The anatomy of a DQG certificate for chlorobenzene (C₆H₅Cl), (12e, 11o)

The model geometry is planar C2v, with these bond lengths in Å: C1–Cl 1.73; C1–C2, C1–C6 1.39; C2–C3, C5–C6 1.38; C3–C4, C4–C5 1.38; C2–H1, C6–H5 1.08; C3–H2, C5–H4 1.08; C4–H3 1.08. Angles: C6–C1–C2 121°, C3–C2–C1 119°, H1–C2–C1 120°, H2–C3–C2 119°. H is the Coulomb Hamiltonian of 12 electrons in the 11 natural orbitals of a ¹A₁ CASSCF/6-31G solution, with 23 inner orbitals (14 a₁, 1 b₁, 8 b₂) kept full. This finite model is defined by its integrals in double precision, and its lower bounds say nothing about the continuum.

Orbitals (C2v labels; main atomic weights):
1 (b₁): Cl 3pπ
2 (a₁): σ(C2–C3, C5–C6); C2/C3/C5/C6 2p 77%, C2/C6 2s 10%
3 (b₂): σ(C2–C3, C5–C6); C3/C5 2p 37%, C2/C6 2p 37%
4 (b₁): π(C–C); C3/C5 2p 35%, C2/C6 2p 33%, C4 2p 17%
5 (a₂): π(C2–C3, C5–C6); C2/C6 2p 51%, C3/C5 2p 49%
6 (b₁): π(C–C); C1 2p 34%, C4 2p 33%, C2/C6 2p 16%
7 (b₁): π*(C–C); C1 2p 33%, C4 2p 33%, C2/C6 2p 18%
8 (a₂): π*(C2–C3, C5–C6); C3/C5 2p 51%, C2/C6 2p 49%
9 (b₁): π*(C–C); C3/C5 2p 35%, C2/C6 2p 33%, C4 2p 17%
10 (b₂): σ*(C2–C3, C5–C6); C2/C3/C5/C6 2s 44%, C3/C5 2p 27%
11 (a₁): σ*(C2–C3, C5–C6); C3/C5 2p 30%, C2/C6 2p 28%, C2/C6 2s 19%

The determinant Φ with occupations |22222200000⟩ lies at −689.4963 hartree. E is H's lowest singlet eigenvalue, in millihartree (mEh) from there, and −E will be called the correlation energy. Which spin and symmetry blocks of the D, Q and G conditions carry the lower bound, and which squares hold its slack?

Energy bounds are rounded outwards (lower ones down, upper ones up). The gaps and percentages that follow come from the printed numbers, except the channels' shares in Φ and Ψ, which are rounded to add up to 100%.

⟨H⟩ is linear in the one- and two-electron density matrices (the moments), so its minimum under conditions that every state obeys is a lower bound, here certified in interval arithmetic. The minimizing moments are called the optimum. With annihilators a, occupations n = a†a and their total N, ⟨B†B⟩ ≥ 0 for any linear combination B of monomials aa (D), a†a† (Q) or a†a (G). The moments are spin-invariant, and obey the sum rules ⟨X(N − 12)⟩ = ⟨XS_z⟩ = 0 for X = 1 or a†a. So the 12 electrons form 21 singlet and 45 triplet pairs, and the 10 holes 15 and 30. The singlet operators are P(p,q) = (a_p↑a_q↓ + a_q↑a_p↓)/√2, P(p,p) = a_p↑a_p↓ and C(p,q) = (a†_p↑a_q↑ + a†_p↓a_q↓)/√2, and the triplets are represented by R(p,q) = a_p↑a_q↑ and M(p,q) = a†_p↑a_q↓. Each condition thus splits into a singlet and a triplet channel, which are matrices with a row for each operator.

Full CI (15,456 ¹A₁ functions) gives a state Ψ with the leading weights |22222200000⟩ 0.872, |22221111000⟩ 0.028, |22222020000⟩ 0.025, |22220202000⟩ 0.015, |22212110100⟩ 0.012, |22211201100⟩ 0.011 and occupations 2.000, 1.983, 1.983, 1.959, 1.910, 1.898, 0.104, 0.091, 0.039, 0.017, 0.017. Ψ proves E ≤ −126.9 and is numerically exact, so a lower bound's gap to that is its own slack. DQG gives E ≥ −150.0 in 1.0 s, a gap of 23.1 mEh, or 18% of the correlation energy.

The multipliers found write H − L = Σ w B†B, with L the bound and w ≥ 0 in mEh, up to the sum rules and the spin average. So in Φ the squares add up to −L = 150 mEh. These are the largest, with the leading terms of each normalized B (all such details are uncertified).
block | terms of B that annihilate Φ | its other terms | w | ⟨B†B⟩ in Φ | product
G singlet A₁ | 0.63 C(3,10) + 0.63 C(2,11) − 0.24 C(5,8) + … | −0.12 C(8,5) + 0.07 C(10,3) + 0.06 C(11,2) − 0.06 C(1,1) + 0.05 C(9,4) + … | 1272 | 0.027 | 34.3
G singlet B₂ | 0.67 C(3,11) + 0.66 C(2,10) − 0.19 C(5,9) + … | −0.09 C(9,5) + 0.09 C(8,4) + 0.06 C(11,3) + 0.06 C(10,2) | 1167 | 0.022 | 25.7
G singlet B₂ | 0.41 C(10,11) + 0.40 C(11,10) + 0.39 C(3,2) + … | 0.07 C(8,6) + 0.06 C(7,5) | 1610 | 0.0079 | 12.7
G triplet A₁ | 0.61 M(6,7) − 0.58 M(4,9) + 0.25 M(5,8) + … | −0.17 M(7,6) − 0.12 M(8,5) + 0.07 M(9,4) + … | 229 | 0.050 | 11.5
That is 56% of the sum.

In Ψ they add up to the gap, and the bound would be exact if every B annihilated Ψ. These are the largest there.
block | terms of B that annihilate Φ | its other terms | w | ⟨B†B⟩ in Ψ | product
G singlet B₂ | 0.41 C(10,11) + 0.40 C(11,10) + 0.39 C(3,2) + … | 0.07 C(8,6) + 0.06 C(7,5) | 1610 | 0.00092 | 1.48
Q triplet A₁ | 0.62 R†(6,7) + 0.58 R†(5,8) − 0.51 R†(4,9) + … | none above 0.01 | 232 | 0.0045 | 1.04
G singlet A₁ | 0.41 C(5,8) + 0.30 C(7,9) − 0.28 C(4,6) + … | 0.26 C(1,1) − 0.23 C(3,3) − 0.21 C(2,2) + 0.15 C(6,6) − 0.07 C(7,6) + … | 415 | 0.0019 | 0.789
G triplet A₁ | 0.51 M(7,9) + 0.37 M(7,7) + 0.35 M(4,6) + … | 0.03 M(7,6) − 0.03 M(9,6) + 0.02 M(7,4) + 0.02 M(8,5) − 0.01 M(9,4) | 157 | 0.0051 | 0.801
That is 18% of the sum.

Each channel's share of those two sums, over all its squares before rounding, and the bound without it:
channel | rows | in Φ | in Ψ | E ≥ without it | factor on the gap
D singlet | 66 | 10% | 8% | −154.0 | ×1.17
D triplet | 55 | < 1% | 6% | −151.1 | ×1.05
Q singlet | 66 | 9% | 7% | −154.9 | ×1.21
Q triplet | 55 | < 1% | 7% | −150.2 | ×1.01
G singlet | 121 | 61% | 45% | −1744 | ×70.0
G triplet | 121 | 20% | 27% | −170.6 | ×1.89

Without the G singlet, the optimum violates G, for example on orbitals 10, 11 [σ*(C2–C3, C5–C6)]. For B = a†₁₁↑a₁₀↑, B†B = n₁₀↑(1−n₁₁↑) = n₁₀↑ − n₁₀↑n₁₁↑ has the mean 0.009 in Ψ, but −0.334 in that optimum.

Without the G triplet, the optimum violates G, for example on orbitals 7, 9 [π*(C–C)]. Take B₁ = a†₉↑a₇↓ and B₂ = a†₇↑a₉↓.
rounded mean of | Ψ | optimum
B₁†B₁ = n₇↓(1−n₉↑) = n₇↓ − n₇↓n₉↑ | 0.045 | 0.031
B₂†B₂ = (1−n₇↑)n₉↓ = n₉↓ − n₇↑n₉↓ | 0.012 | −0.002
B₁†B₂ = a†₇↓a₉↑a†₇↑a₉↓ = −a†₇↑a†₇↓a₉↓a₉↑ | −0.007 | −0.016
The last column's −0.002 for B₂ is already impossible, and the cross term makes it worse. For B = B₁ + 2B₂, ⟨B†B⟩ = 0.031 − 4×0.002 − 4×0.016 = −0.041, against 0.065 in Ψ.

Without the Q singlet, the optimum violates Q, for example on orbitals 2 [σ(C2–C3, C5–C6)], 6 [π(C–C)] and 7 [π*(C–C)]. Take B₁ = a†₇↑a†₇↓, B₂ = a†₆↑a†₆↓ and B₃ = a†₂↑a†₂↓.
rounded mean of | Ψ | optimum
B₁†B₁ = (1−n₇↑)(1−n₇↓) = 1 − n₇↑ − n₇↓ + n₇↑n₇↓ | 0.926 | 0.930
B₂†B₂ = (1−n₆↑)(1−n₆↓) = 1 − n₆↑ − n₆↓ + n₆↑n₆↓ | 0.029 | 0.029
B₃†B₃ = (1−n₂↑)(1−n₂↓) = 1 − n₂↑ − n₂↓ + n₂↑n₂↓ | 0.002 | 0.005
B₁†B₂ = a₇↓a₇↑a†₆↑a†₆↓ = a†₆↑a†₆↓a₇↓a₇↑ | −0.158 | −0.151
B₁†B₃ = a₇↓a₇↑a†₂↑a†₂↓ = a†₂↑a†₂↓a₇↓a₇↑ | −0.006 | −0.082
B₂†B₃ = a₆↓a₆↑a†₂↑a†₂↓ = a†₂↑a†₂↓a₆↓a₆↑ | 0.001 | −0.007
For B = B₁ + 3B₂ + 3B₃, the last column gives ⟨B†B⟩ = 0.930 + 9×0.029 + 9×0.005 − 6×0.151 − 6×0.082 − 18×0.007 = −0.288, against 0.239 in Ψ.

Without the D singlet, the optimum violates D, for example on orbitals 6 [π(C–C)], 7 [π*(C–C)] and 11 [σ*(C2–C3, C5–C6)]. Take B₁ = a₆↓a₆↑, B₂ = a₇↓a₇↑ and B₃ = a₁₁↓a₁₁↑.
rounded mean of | Ψ | optimum
B₁†B₁ = n₆↑n₆↓ | 0.927 | 0.932
B₂†B₂ = n₇↑n₇↓ | 0.030 | 0.030
B₃†B₃ = n₁₁↑n₁₁↓ | 0.002 | 0.000
B₁†B₂ = a†₆↑a†₆↓a₇↓a₇↑ | −0.158 | −0.156
B₁†B₃ = a†₆↑a†₆↓a₁₁↓a₁₁↑ | −0.001 | −0.043
B₂†B₃ = a†₇↑a†₇↓a₁₁↓a₁₁↑ | 0.001 | −0.012
For B = B₁ + 3B₂ + 3B₃, the last column gives ⟨B†B⟩ = 0.932 + 9×0.030 + 9×0.000 − 6×0.156 − 6×0.043 − 18×0.012 = −0.208, against 0.279 in Ψ.

Without the D triplet, the optimum violates D, for example on orbitals 2, 3 [σ(C2–C3, C5–C6)] and 10, 11 [σ*(C2–C3, C5–C6)]. Take B₁ = a₁₀↑a₃↑ and B₂ = a₁₁↑a₂↑.
rounded mean of | Ψ | optimum
B₁†B₁ = n₃↑n₁₀↑ | 0.0042 | 0.0024
B₂†B₂ = n₂↑n₁₁↑ | 0.0041 | 0.0020
B₁†B₂ = a†₃↑a†₁₀↑a₁₁↑a₂↑ | −0.0036 | −0.0039
In the last column the cross term's size exceeds the Cauchy–Schwarz limit √(0.0024×0.0020) = 0.0022. For B = B₁ + B₂, ⟨B†B⟩ = 0.0024 + 0.0020 − 2×0.0039 = −0.0034, against 0.0011 in Ψ.

Dropping a single symmetry block of G gives these lower bounds, and factors on the gap.
symmetry | rows | singlet | triplet
A₁ | 37 | −648 (×22.6) | −165.5 (×1.67)
A₂ | 28 | −154.3 (×1.19) | −150.0 (×1.00)
B₁ | 28 | −154.8 (×1.21) | −150.0 (×1.00)
B₂ | 28 | −1000 (×37.8) | −158.9 (×1.39)